The lowest band of a two-dimensional electron in a stepped magnetic field

H = −∂²/∂x² + (−i∂/∂y − A(x))² acts in the continuum plane. The field B = A′ is 1 for x < 0, 0 for 0 < x < 2, 2 for 2 < x < 2.5 and 1 for x > 2.5, and A(0) = 0. Enclose E, the bottom of the spectrum.

Bounds are rounded outwards (lower ones down, upper ones up), and the least values of G and the parabolas' minima are rounded down. Gaps come from the printed numbers.

Here A = x, 0, 2x − 4 and x − 1.5 in turn. For ψ = e^(iky)f(x), the potential for f is (A − k)², with lowest level E(k). The commutator of the two velocities gives H ≥ B ≥ 0. Keeping some kinetic energy, H ≥ −0.5775∂²/∂x² + 0.65B, a potential with steps 0.65, 0, 1.3 and 0.65 whose spectrum starts above 0.379.

From above, take f = 6 + x − x² on −2 < x < 3, and 0 elsewhere.
x | ∫f² | ∫f′² | ∫Af² | ∫A²f²
−2 to 0 | 496/15 | 62/3 | −292/15 | 1808/105
0 to 2 | 976/15 | 14/3 | 0 | 0
2 to 2.5 | 617/120 | 37/6 | 2027/960 | 4229/3360
2.5 to 3 | 107/120 | 61/6 | 1933/1920 | 7697/6720
The best k is ⟨A⟩ ≈ −0.1569, with energy 0.4000 + 0.1884 − 0.0246, so E ≤ 0.564.

At k = 0, for any continuous F, expanding ∫(f′ + Ff)² ≥ 0 bounds E(k) by the least of G = F′ − F² + A².
x | F | G | least
below −1 | −0.3 + 0.9x | 0.81 + 0.54x + 0.19x² | 0.426
−1 to −0.75 | −0.36 + 0.84x | 0.7104 + 0.6048x + 0.2944x² | 0.400
−0.75 to −0.5 | −0.36 + 0.84x | 0.7104 + 0.6048x + 0.2944x² | 0.422
−0.5 to −0.25 | −0.4 + 0.76x | 0.6 + 0.608x + 0.4224x² | 0.401
−0.25 to 0 | −0.42 + 0.68x | 0.5036 + 0.5712x + 0.5376x² | 0.394
0 to 0.25 | −0.42 + 0.6x | 0.4236 + 0.504x − 0.36x² | 0.423
0.25 to 0.5 | −0.39 + 0.48x | 0.3279 + 0.3744x − 0.2304x² | 0.407
0.5 to 0.75 | −0.37 + 0.44x | 0.3031 + 0.3256x − 0.1936x² | 0.417
0.75 to 1 | −0.34 + 0.4x | 0.2844 + 0.272x − 0.16x² | 0.396
1 to 1.25 | −0.38 + 0.44x | 0.2956 + 0.3344x − 0.1936x² | 0.411
1.25 to 1.5 | −0.43 + 0.48x | 0.2951 + 0.4128x − 0.2304x² | 0.395
1.5 to 1.75 | −0.61 + 0.6x | 0.2279 + 0.732x − 0.36x² | 0.406
1.75 to 2 | −0.96 + 0.8x | −0.1216 + 1.536x − 0.64x² | 0.390
2 to 2.25 | −1.2 + 0.92x | 15.48 − 13.792x + 3.1536x² | 0.400
2.25 to 2.5 | −1.2 + 0.92x | 15.48 − 13.792x + 3.1536x² | 0.413
above 2.5 | −1.15 + 0.9x | 1.8275 − 0.93x + 0.19x² | 0.690
So E(0) ≥ 0.390, against an uncertified estimate of 0.452.

Outside −2.5 ≤ k ≤ 3.5, |A − k| ≥ 2.5 for 0 ≤ x ≤ 2.5. Any zero of A − k then has 2.5 magnetic lengths of uniform field on each side. Cut out with Neumann ends, that oscillator starts above 0.98|B|, and the potential is higher everywhere else, so E(k) ≥ 0.98. In between, E(k) − k² is a minimum of functions linear in k, so it's concave and lies above its chords. Fine step potentials bound E(k) at each node:
k | E(k) ≥ | parabola below E back to the last node (rounded) | its minimum
−2.5 | 0.999 | – | –
−1.1 | 0.891 | k² + 3.5229k + 3.5561 | 0.453 at −1.76
−0.4 | 0.531 | k² + 0.9857k + 0.7653 | 0.522 at −0.49
−0.1 | 0.452 | k² + 0.2367k + 0.4657 | 0.451 at −0.12
0 | 0.451 | k² + 0.0900k + 0.4510 | 0.448 at −0.05
0.1 | 0.464 | k² + 0.0300k + 0.4510 | 0.451 at 0
0.7 | 0.788 | k² − 0.2600k + 0.4800 | 0.463 at 0.13
1.7 | 1.069 | k² − 2.1190k + 1.7813 | 0.658 at 1.06
2.6 | 1.008 | k² − 4.3678k + 5.6042 | 0.834 at 2.18
3.5 | 1.000 | k² − 6.1089k + 10.1311 | 0.801 at 3.05
The weakest stretch, −0.1 to 0, gives E ≥ 0.448.

Finite elements at k = −0.043 give E ≤ 0.450477. Adding nodes where the bound is weakest, with each E(k) bounded to five places:
nodes | weakest k | lower | gap/max abs(B) | seconds
2 | 0.50 | −8.1 | 4.3 | 0.9
4 | −1.14 | −0.9 | 0.68 | 2
7 | −0.35 | 0.32 | 0.065 | 2
11 | −0.04 | 0.45031 | 8.4e-5 | 4
12 | −0.04 | 0.450431 | 2.3e-5 | 4
With 12 nodes, the parabolas stay above the unrounded upper bound outside [−0.1, 0], so any minimizing k lies there.

At k = −0.043, ⟨x⟩ ≈ 0.77, ⟨(A − k)²⟩ ≈ 0.140 and E″ ≈ 1.4, and the regions hold 0.2068, 0.7037, 0.0650 and 0.0245 of the state (uncertified). The band dips at least 0.549 below the bulk Landau level 1.